Whole electrons as constraints: quintet OsS as its bond stretches, (12e, 9o)

The bond length is set to r = 2.11, 3.6, 4.2 and 5.3 Å. At each point H is the Coulomb Hamiltonian of 12 electrons in the 9 active orbitals of a ⁵A₁ CASSCF/def2-SVP (core potential on Os) solution, with 10 inner orbitals (6 a₁, 2 b₁, 2 b₂) kept full. This finite model is defined by its integrals in double precision, and its lower bounds say nothing about the continuum.

The active orbitals are rotated to diagonalize their Löwdin population on one side of the bond, A (Os), assigned to A if that exceeds ½, and made natural within each side. At 5.3 Å, A has orbitals 1, 2, 3, 4, 5 and 6 of these (C2v labels):
1 (b₂): Os 5dπ
2 (a₁): Os 6sσ
3 (a₂): Os 5dδ
4 (b₁): Os 5dπ
5 (a₁): Os 5dσ
6 (a₁): Os 5dδ
7 (b₁): S 3pπ
8 (a₁): S 3pσ
9 (b₂): S 3pπ

E(r) is H's lowest quintet eigenvalue, in millihartree (mEh) from −487.278 hartree, and the stretching energy is E(5.3 Å) − E(2.11 Å). Do the density-matrix lower bounds share out fractions of an electron, and what does it buy to forbid that?

Energy bounds are rounded outwards (lower ones down, upper ones up). The gaps and percentages that follow come from the printed numbers.

⟨H⟩ is linear in the one- and two-electron density matrices (the moments), so its minimum under conditions that every state obeys is a lower bound, here certified in interval arithmetic. The minimizing moments are called the optimum. With annihilators a, occupations n = a†a and their total N, ⟨B†B⟩ ≥ 0 for any linear combination B of monomials aa (D), a†a† (Q) or a†a (G). For aaa (T1) or a†aa (T2), the three-electron terms cancel in ⟨B†B + BB†⟩ ≥ 0. T2′ is ⟨B†B + CC†⟩ ≥ 0, where C is of type a†aa and B adds single annihilators to it. The moments are averaged over the quintet (Ψ's below, too), and obey the sum rules ⟨S²⟩ = 6 and ⟨X(N − 12)⟩ = 0 for X = 1 or a†a.

A count K, meaning a sum of occupations with integer coefficients, has integer eigenvalues, so ⟨(K − j)(K − j − 1)⟩ ≥ 0 for every whole j. This cut is linear in the moments. It says that if ⟨K⟩ has the fractional part f, then K's variance is at least f(1 − f), where G only asks for 0.

Full CI gives a numerically exact trial state Ψ, and a stretching energy of 90.47 mEh. Each lower bound below is followed by its gap to the trial energy, as a share of that. N_A counts the active electrons on A, and is listed by its mean and variance (rounded and uncertified). A ! marks a variance that no state could have.
r | E ≤ | N_A in Ψ | E ≥ by DQG | its N_A | E ≥ by DQG+T1+T2′ | its N_A
2.11 Å | 0.37 | 7.441, 0.481 | −16.82 (19%) | 7.456, 0.409 | −3.03 (3.8%) | 7.447, 0.457
3.6 Å | 91.88 | 7.972, 0.033 | 65.1 (30%) | 7.862, 0.052 ! | 77.73 (16%) | 7.877, 0.032 !
4.2 Å | 91.03 | 7.995, 0.006 | 68.6 (25%) | 7.920, 0.008 ! | 78.65 (14%) | 7.907, 0.006 !
5.3 Å | 90.84 | 8.000, 0.000 | 69.5 (24%) | 7.932, 0.000 ! | 79.04 (13%) | 7.920, 0.000 !
So at 5.3 Å, DQG and DQG+T1+T2′ share the charge between the sides as no state or mixture of states could.

At 5.3 Å, Ψ has the leading weights |221111211⟩ 0.9996, |211111221⟩ 0.0003 (digits are occupations), and the mean occupations 2.00, 2.00, 1.00, 1.00, 1.00, 1.00, 2.00, 1.00, 1.00. The DQG optimum has 1.21, 2.00, 1.18, 1.18, 1.19, 1.18, 2.00, 1.04, 1.03. Another quintet lies within 1 mEh of Ψ, so a difference in occupations need not be an error. A search over coefficients 0 and ±1 now adds, at first one at a time, cuts that are violated by over 0.001 (n with no arrow counts both spins). Each line describes the optimum under the cuts above it, only the first few are shown, and a sum marked ≈ was taken before rounding. From DQG, each line's cut is the best of up to six tried, except an opening one for N_A.

From DQG, where E ≥ 69.5:
K = N_A = n₁ + n₂ + n₃ + n₄ + n₅ + n₆ has the mean 7.932 and the variance 0.000, below 0.932×0.068 = 0.063 (in Ψ, 8.000 and 0.000). Imposing ⟨(K − 7)(K − 8)⟩ ≥ 0 gives E ≥ 71.18, with 7.9% of the gap closed.
K = n₃ + n₆ has the mean 2.382 and the variance 0.022, below 0.382×0.618 = 0.236 (in Ψ, 2.000 and 0.000). Imposing ⟨(K − 2)(K − 3)⟩ ≥ 0 gives E ≥ 73.97, with 21% of the gap closed so far.
K = n₁ + n₅ has the mean 2.432 and the variance 0.051, below 0.432×0.568 = 0.245 (in Ψ, 3.000 and 0.000). Imposing ⟨(K − 2)(K − 3)⟩ ≥ 0 gives E ≥ 75.29, with 27% of the gap closed so far.
K = n₂ + n₈ − n₄ − n₅ has the mean 0.585 and the variance 0.078, below 0.585×0.415 = 0.243 (in Ψ, 1.000 and 0.000). Imposing ⟨K(K − 1)⟩ ≥ 0 gains next to nothing.

From DQG+T1+T2′, where E ≥ 79.04:
K = N_A = n₁ + n₂ + n₃ + n₄ + n₅ + n₆ has the mean 7.920 and the variance 0.000, below 0.920×0.080 = 0.074 (in Ψ, 8.000 and 0.000). Imposing ⟨(K − 7)(K − 8)⟩ ≥ 0 gives E ≥ 81.21, with 18% of the gap closed.
K = n₁ + n₅ has the mean 2.465 and the variance 0.133, below 0.465×0.535 = 0.249 (in Ψ, 3.000 and 0.000). Imposing ⟨(K − 2)(K − 3)⟩ ≥ 0 gives E ≥ 81.44, with 20% of the gap closed so far.

At 3.6 Å, the orbitals are 1 [Os 5dπ, b₂], 2 [Os 6sσ, a₁], 3 [Os 5dπ, b₁], 4 [Os 5dσ, a₁], 5 [Os 5dδ, a₂], 6 [Os 5dδ, a₁], 7 [S 3pπ, b₁], 8 [S 3pσ, a₁] and 9 [S 3pπ, b₂], with the first 6 on A. Ψ has the leading weights |221111211⟩ 0.961, |211111221⟩ 0.029, |221211201⟩ 0.0023, |221011221⟩ 0.0017, and the mean occupations 2.00, 1.97, 1.00, 1.00, 1.00, 1.00, 2.00, 1.03, 1.00. The DQG optimum has 1.25, 1.84, 1.18, 1.21, 1.19, 1.19, 1.79, 1.15, 1.20.

From DQG, where E ≥ 65.1:
K = N_A = n₁ + n₂ + n₃ + n₄ + n₅ + n₆ has the mean 7.862 and the variance 0.052, below 0.862×0.138 = 0.119 (in Ψ, 7.972 and 0.033). Imposing ⟨(K − 7)(K − 8)⟩ ≥ 0 gives E ≥ 66.5, with 5.2% of the gap closed.
K = n₅ + n₆ has the mean 2.373 and the variance 0.028, below 0.373×0.627 = 0.234 (in Ψ, 2.001 and 0.001). Imposing ⟨(K − 2)(K − 3)⟩ ≥ 0 gives E ≥ 68.3, with 12% of the gap closed so far.
K = n₃ + n₄ has the mean 2.430 and the variance 0.113, below 0.430×0.570 = 0.245 (in Ψ, 2.005 and 0.008). Imposing ⟨(K − 2)(K − 3)⟩ ≥ 0 gives E ≥ 68.9, with 14% of the gap closed so far.
K = n₂ + n₄ + n₈ has the mean 4.258 and the variance 0.064, below 0.258×0.742 = 0.191 (in Ψ, 4.001 and 0.002). Imposing ⟨(K − 4)(K − 5)⟩ ≥ 0 gives E ≥ 69.0, with 15% of the gap closed so far.

From DQG+T1+T2′, where E ≥ 77.73:
K = N_A = n₁ + n₂ + n₃ + n₄ + n₅ + n₆ has the mean 7.877 and the variance 0.032, below 0.877×0.123 = 0.108 (in Ψ, 7.972 and 0.033). Imposing ⟨(K − 7)(K − 8)⟩ ≥ 0 gives E ≥ 79.82, with 15% of the gap closed.
K = n₅ + n₆ has the mean 2.380 and the variance 0.128, below 0.380×0.620 = 0.236 (in Ψ, 2.001 and 0.001). Imposing ⟨(K − 2)(K − 3)⟩ ≥ 0 gives E ≥ 80.12, with 17% of the gap closed so far.

The lower bounds after up to 89 such cuts each (at most 12 a round), with the share of each gap that the cut for N_A alone closes, and that all of them close (– if the search found none violated by over 0.001 at the start, or there was no gap):
r | DQG and cuts | N_A alone | all cuts | DQG+T1+T2′ and cuts | N_A alone | all cuts
2.11 Å | −15.32 (17%) | – | 8.7% | −2.28 (2.9%) | – | 22%
3.6 Å | 69.3 (25%) | 5.2% (E ≥ 66.5) | 16% | 80.55 (13%) | 15% (E ≥ 79.82) | 20%
4.2 Å | 74.32 (18%) | 7.6% (E ≥ 70.3) | 26% | 81.60 (10%) | 19% (E ≥ 81.00) | 24%
5.3 Å | 76.13 (16%) | 7.9% (E ≥ 71.18) | 31% | 81.85 (9.9%) | 18% (E ≥ 81.21) | 24%

At 5.3 Å, DQG with cuts (17 s, the whole search included) is still looser than DQG+T1+T2′ without (6.1 s). In this orbital space the stretching energy is at least 69.5 − 0.37 = 69.13 mEh by DQG, and at least 81.85 − 0.37 = 81.48 by DQG+T1+T2′ and cuts.